An electron and a repulsive charge in a disc with a magnetic field and a Robin wall: local-energy bounds

In effective atomic units, H = ½(−i∇ + A)² + 1/r acts in the 2D continuum region r < 0.25, with ∂ψ/∂r = −ψ at r = 0.25. The vector potential A_φ = 32r describes a uniform field B = 64. States go as e^(imφ). Bound E, the lowest level with m = 0, from both sides. Levels are counted within that sector.

Bounds, including intermediate ones, are rounded outwards (lower ones down, upper ones up). Gaps and shortfalls come from the printed numbers.

Here ½(m/r + A_φ)² = 512r². Since 1/r + 512r² ≥ 15.1, and the lowest level without it is at least 3.76, E ≥ 18.86.

Put r = 0.25x and write the radial function as f(x). On 0 < x < 1,
  Hf = [−8x f″ − 8f′ + (4 + 32x³)f]/x.
The boundary condition is f′(1) = −(1/4)f(1). If f > 0 inside, E lies between the extremes of the local energy e = Hf/f (Barta). For e to stay finite, f needs f′(0) = ½f(0) (the cusp).

For f = a₀ + a₁x + a₂x² that means a₀ − 2a₁ = 0 and a₀ + 5a₁ + 9a₂ = 0, so f = 18 + 9x − 7x². Then e = (260 − 28x + 576x² + 288x³ − 224x⁴)/(18 + 9x − 7x²), which is least near x = 0.11 and greatest at x = 1, so 13.9 ≤ E ≤ 43.6.

Degree 3 allows:
  f = 4 + 2x − 3x² + x³,
  f′ = 2 − 6x + 3x²,
  f″ = −6 + 6x,
  x·Hf = 104x − 84x² + 132x³ + 64x⁴ − 96x⁵ + 32x⁶,
  e = (104 − 84x + 132x² + 64x³ − 96x⁴ + 32x⁵)/(4 + 2x − 3x² + x³).
Expand both polynomials in x^j(1 − x)^(5 − j):
j | numerator | denominator | ratio
0 | 104 | 4 | 26.0
1 | 436 | 22 | 19.8
2 | 836 | 45 | 18.6
3 | 996 | 44 | 22.6
4 | 612 | 21 | 29.1
5 | 152 | 4 | 38.0
The denominators are positive, so f has no other zero and e is a weighted mean of the ratios. Rows 2 and 5, rounded outwards, prove 18.5 ≤ E ≤ 38.0.

Degree 5 does better:
  f = 36 + 18x − 28x² − 11x³ + 22x⁴ − 5x⁵,
  f′ = 18 − 56x − 33x² + 88x³ − 25x⁴,
  f″ = −56 − 66x + 264x² − 100x³,
  x·Hf = 968x + 680x² − 1708x³ + 1664x⁴ − 916x⁵ − 352x⁶ + 704x⁷ − 160x⁸,
  e = (968 + 680x − 1708x² + 1664x³ − 916x⁴ − 352x⁵ + 704x⁶ − 160x⁷)/(36 + 18x − 28x² − 11x³ + 22x⁴ − 5x⁵).
Expand both polynomials in x^j(1 − x)^(7 − j):
j | numerator | denominator | ratio
0 | 968 | 36 | 26.889
1 | 7456 | 270 | 27.615
2 | 22700 | 836 | 27.153
3 | 37204 | 1379 | 26.979
4 | 36140 | 1318 | 27.420
5 | 20332 | 741 | 27.439
6 | 6224 | 232 | 26.828
7 | 880 | 32 | 27.500
Rows 6 and 1, rounded outwards, prove 26.827 ≤ E ≤ 27.615. Subdivision sharpens that to 26.888 ≤ E ≤ 27.500, with e least at x = 0.

The next level in the sector is Δ ≈ 121 higher. Polynomials fitted to flatten e about a numerical solution's energy, checked exactly, give:
degree | lower | upper | gap/Δ | seconds
4 | 26.3 | 28.0 | 0.014 | 0.007
6 | 27.19 | 27.31 | 9.9e-4 | 0.01
8 | 27.2468 | 27.2483 | 1.2e-5 | 0.02
10 | 27.247555 | 27.247598 | 3.6e-7 | 0.02

At E ≈ 27.25 the eigenfunction's series begins 1 + 0.5x − 0.789x² − 0.233x³ + 0.411x⁴ + 0.120x⁵, and f/36 begins 1 + 0.5x − 0.778x² − 0.306x³ + 0.611x⁴ − 0.139x⁵. The printed f of degree 5 has ⟨r⟩ ≈ 0.1596, against 0.1596 for the eigenfunction (both uncertified). Its bounds are 0.0051 Δ apart, while its mean energy is only 3.2e-8 Δ above E (from unrounded values). The comparison bound falls short of the best upper bound by 0.069 Δ (potential's minimum).

The sector's lowest level of H + g/r is concave in g, with slope ⟨1/r⟩. Local-energy bounds put it above 35.38 at g = 1, above 18.43 at g = −1 and below 27.25 at g = 0. The two chords give 8.13 ≤ ⟨1/r⟩ ≤ 8.82.